The best order of 6 unequal ions in a linear harmonic trap

6 classical particles move on the x axis: 3 of kind A (charge q = 1, trap energy 0.5x²), 2 of kind B (charge q = 2, trap energy x²) and 1 of kind C (charge q = 6, trap energy 3x²). A pair at distance r adds qq′/r. Find the order in the ground state, and enclose its energy E₀.

Bounds, including the cost of other orders, are rounded outwards (lower ones down, upper ones up), and the closest rival's energy down and its slack up. Percentages come from the printed bounds.

Clusters first. Write each trap energy as kx²/2. The k total 13, so Lagrange's identity bounds the trap energy below by Σ_pairs kk′r²/26, and each pair can be minimized alone.
pair | number | energy | best r | minimum
AA | 3 | (1/26)r² + 1/r | 2.351 | 0.6379
AB | 6 | (1/13)r² + 2/r | 2.351 | 1.2759
AC | 3 | (3/13)r² + 6/r | 2.351 | 3.8276
BB | 1 | (2/13)r² + 4/r | 2.351 | 2.5517
BC | 2 | (6/13)r² + 12/r | 2.351 | 7.6552
So E₀ ≥ 38.91. The sum of a triple's three such pair energies has the minimum (certified as below) AAA 2.135 (×1), ABA 3.478 (×6), ACA 8.658 (×3), ABB 5.607 (×3), ACB 13.443 (×6), BCB 19.148 (×1). Each pair lies in 4 triples, and dividing the total by 4 gives E₀ ≥ 41.40. The 15 clusters of 4, divided by 6, give 44.00. The 6 clusters of 5, divided by 4, give 45.92.

In a fixed order each pair energy is convex in x′ − x, so it lies above its tangent at trial positions, a constant force qq′/r². The particles then decouple. With G the net force on one from the others, minimizing kx²/2 − Gx gives E ≥ E_trial − Σ (kx − G)²/(2k) for that whole order. Take AABCBA at −2.98, −2.18, −1.29, 0.21, 1.8, 2.85. For each later particle, a row gives the distance, the pair energy and the force on that particle.
A₁ | 0.8, 1.25, 1.5625 | 1.69, 1.18343, 0.7003 | 3.19, 1.88088, 0.5896 | 4.78, 0.41841, 0.0875 | 5.83, 0.17153, 0.0294
A₂ | 0.89, 2.24719, 2.5249 | 2.39, 2.51046, 1.0504 | 3.98, 0.50251, 0.1263 | 5.03, 0.19881, 0.0395
B₃ | 1.5, 8, 5.3333 | 3.09, 1.2945, 0.4189 | 4.14, 0.48309, 0.1167
C₄ | 1.59, 7.54717, 4.7466 | 2.64, 2.27273, 0.8609
B₅ | 1.05, 1.90476, 1.8141
particle | G | kx | slack
A₁ | −2.9693 | −2.98 | 5.7×10⁻⁵
A₂ | −2.1786 | −2.18 | 9.8×10⁻⁷
B₃ | −2.6437 | −2.58 | 0.0010
C₄ | 1.3658 | 1.26 | 0.00093
B₅ | 3.5652 | 3.6 | 0.00030
A₆ | 2.8606 | 2.85 | 5.6×10⁻⁵
The rows' pair energies sum to 4.90425 + 5.45897 + 9.77759 + 9.8199 + 1.90476, and the trap adds 15.91405. The minimum for AABCBA is therefore in [47.7771, 47.7796].

trial for AABCBA | lower | upper | gap/E₀
equal spacing 1.2 from −3.3, matched to the equilibrium | 34 | 50 | 33%
equilibrium rounded to 0.1 | 47.744 | 47.788 | 0.092%
equilibrium rounded to 0.01 | 47.7771 | 47.7796 | 0.0052%
equilibrium rounded to 0.001 | 47.779169 | 47.779198 | 6.1×10⁻⁵%
Measured from the final upper bound, the cluster bounds leave 19%, 13%, 7.9% and 3.9%.

The closest rival, ABACBA, taken at −2.93, −1.91, −1.05, 0.22, 1.8, 2.86, has the unbalanced forces 0.001, 0.015, 0.005, −0.018, 0.053, −0.036, so it can't go below its energy less its slack, 47.8530 − 0.0015 = 47.8515. Certifying all 30 orders (up to reflection) at their equilibria, in interval arithmetic, took 0.05 s. The table has the lowest 14 and the highest two.
rank | order | spacings | E, at least
1 | AABCBA | 0.80, 0.89, 1.51, 1.59, 1.05 | 47.779193
2 | ABACBA | 1.02, 0.86, 1.27, 1.58, 1.05 | 47.8528
3 | AACBBA | 0.84, 1.41, 1.48, 1.05, 1.02 | 47.929
4 | AABCAB | 0.80, 0.89, 1.50, 1.33, 0.95 | 47.999
5 | AAACBB | 0.79, 0.70, 1.30, 1.52, 1.15 | 48.013
6 | ABACAB | 1.02, 0.86, 1.27, 1.33, 0.95 | 48.073
7 | ABCAAB | 1.05, 1.58, 1.25, 0.66, 0.89 | 48.160
8 | AACBAB | 0.84, 1.41, 1.47, 0.83, 0.90 | 48.222
9 | AACABB | 0.84, 1.41, 1.24, 0.82, 1.12 | 48.250
10 | BAACAB | 0.89, 0.66, 1.25, 1.33, 0.95 | 48.382
11 | AABACB | 0.79, 0.86, 0.81, 1.23, 1.72 | 48.391
12 | AAABCB | 0.77, 0.67, 0.81, 1.46, 1.72 | 48.405
13 | AABBCA | 0.78, 0.86, 0.98, 1.46, 1.63 | 48.502
14 | ABAACB | 1.00, 0.81, 0.62, 1.21, 1.72 | 48.556
29 | BAAABC | 0.85, 0.60, 0.57, 0.74, 1.44 | 50.40
30 | BBAAAC | 1.08, 0.75, 0.57, 0.58, 1.20 | 50.48
The first equilibrium's energy is at most 47.779194. So 47.779193 ≤ E₀ ≤ 47.779194, and the ground state is AABCBA. Any inequivalent order costs at least 0.073 more, about 0.15% of E₀.